Temple's bound with a proved gap for a 16-site piece of the square lattice in the Hubbard model

The sites, with one orbital each, lie on a square grid:

 1   2   3   4   5
     6   7       8   9
    10  11  12  13  14
    15  16

The 20 nearest-neighbour bonds are 1–2–3–4–5, 6–7, 8–9, 10–11–12–13–14, 15–16, 2–6, 3–7, 5–8, 6–10, 7–11, 8–13, 9–14, 10–15 and 11–16. The Hamiltonian is H = −t Σ hᵢⱼ + U Σ nᵢ↑nᵢ↓, where hᵢⱼ = Σσ (c†ᵢσ cⱼσ + h.c.) hops along a bond. Here t = 1 and U = 8, so energies are in units of t.

With four electrons and total spin 1, this finite lattice model has 7,140 multiplets, with energies E₀ ≤ E₁ ≤ …. We bound E₀ from both sides, using only products of the Hamiltonian with vectors.

Bounds are rounded outwards: lower ones (including Temple's ρ) down, and upper ones (the mean energies) up. Differences and percentages come from the printed numbers.

Temple's inequality says that a state with mean energy m and variance σ² gives E₀ ≥ m − σ²/(ρ − m), provided that m < ρ ≤ E₁. It follows from ⟨(H − E₀)(H − ρ)⟩ ≥ 0. A Ritz value for E₁ is an upper bound, so it can't serve as ρ. But the repulsion is positive, so no level Eⱼ falls as U grows, and at U = 0 all are known. The one-electron levels are ±2.7772, ±2.2596, ±1.9564, ±1.2439, ±1.0296, ±0.6772, ±0.5031 and ±0.1867. Listing their occupations from the lowest up, the free triplets begin:

level | occupations | energy
E₀ | 211 | −9.7704
E₁ | 121 | −9.2528
E₂ | 2101 | −9.0579
E₃ | 112 | −8.9496
E₄ | 21001 | −8.8436
E₅ | 2011 | −8.7547

The free E₁ gives ρ = −9.253, but at U = 8 the best trial state has m = −9.055007, which is above it. So start from E₄ ≥ −8.844 and raise U in steps, with the start and the steps planned from the numerical low spectrum up to the final U. Eⱼ ≥ x means that at most j levels lie below x, so finding i of them in a window under x leaves at most j − i below the window, there and at all larger U. Residuals verify each value to 10⁻⁴ (0.08 s in all, without the planning).

U | known | eigenvalues found below that | conclusion
0.55 | E₄ ≥ −8.844 | −8.8485 | E₃ ≥ −8.849
1.5 | E₃ ≥ −8.849 | −8.8563 | E₂ ≥ −8.857
3 | E₂ ≥ −8.857 | −8.8616 | E₁ ≥ −8.862

So ρ = −8.862 is valid at U = 8, whereas such a chain from E₂ or E₃ is estimated to end near −9.07 or −8.97. The trial states are Lanczos vectors grown from the free ground triplet, which has Σ⟨nᵢ↑nᵢ↓⟩ = 0.00053 + 0.01889 + 0.02350 + 0.00249 + 0.00089 + 0.02585 + 0.02890 + 0.00290 + 0.00064 + 0.02887 + 0.05686 + 0.00536 + 0.00489 + 0.00082 + 0.00647 + 0.00877 = 0.21663, and so m ≈ −9.7704 + 8×0.21663. The tridiagonal matrix begins with −8.04, 2.95, −2.25, 0.09, 0.80 on its diagonal and 3.30, 2.56, 3.16, 4.94 beside it. Lehmann's bound is Temple's for the vector of the same Krylov space that makes it highest. Widths are shares of the 1.02 that m gains in all.

Lanczos steps | m ≥ E₀ | σ² | ρ − m | Temple | width | Lehmann | width
0 | −8.037 | 10.9 | −0.825 | no bound | – | no bound | –
1 | −8.9499 | 0.468 | 0.0879 | −14.3 | 525% | −14.2 | 515%
2 | −9.024 | 0.116 | 0.162 | −9.75 | 71% | −9.61 | 57%
3 | −9.039 | 0.0492 | 0.177 | −9.32 | 28% | −9.23 | 19%
4 | −9.0469 | 0.0176 | 0.1849 | −9.143 | 9.4% | −9.108 | 6.0%
6 | −9.051 | 0.00590 | 0.189 | −9.083 | 3.1% | −9.067 | 1.6%
8 | −9.0537 | 0.00395 | 0.1917 | −9.075 | 2.1% | −9.0598 | 0.60%
10 | −9.05466 | 0.00123 | 0.19266 | −9.0611 | 0.63% | −9.0570 | 0.23%
12 | −9.05491 | 0.000283 | 0.19291 | −9.0564 | 0.15% | −9.05560 | 0.068%
15 | −9.05499 | 0.000056 | 0.19299 | −9.05529 | 0.029% | −9.05511 | 0.012%
20 | −9.055007 | 0.0000062 | 0.193007 | −9.055040 | 0.0032% | −9.055016 | 0.00088%

Taking E₀ ≈ −9.055007, after three steps the upper bound is off by 0.016 and Temple's by 0.26. The inequality allows the admixed states to sit at ρ, 0.193 above E₀, while their typical excitation energy σ²/(m − E₀) is 0.0492/0.016 ≈ 3.1. The numerical E₁ ≈ −8.657 in place of ρ would narrow Temple's last bracket by a factor of 2.06. Temple's last bound is −9.055040, and Lehmann's best gives −9.055016 ≤ E₀ ≤ −9.055007. This triplet is nondegenerate, with the next at least 0.193007 higher.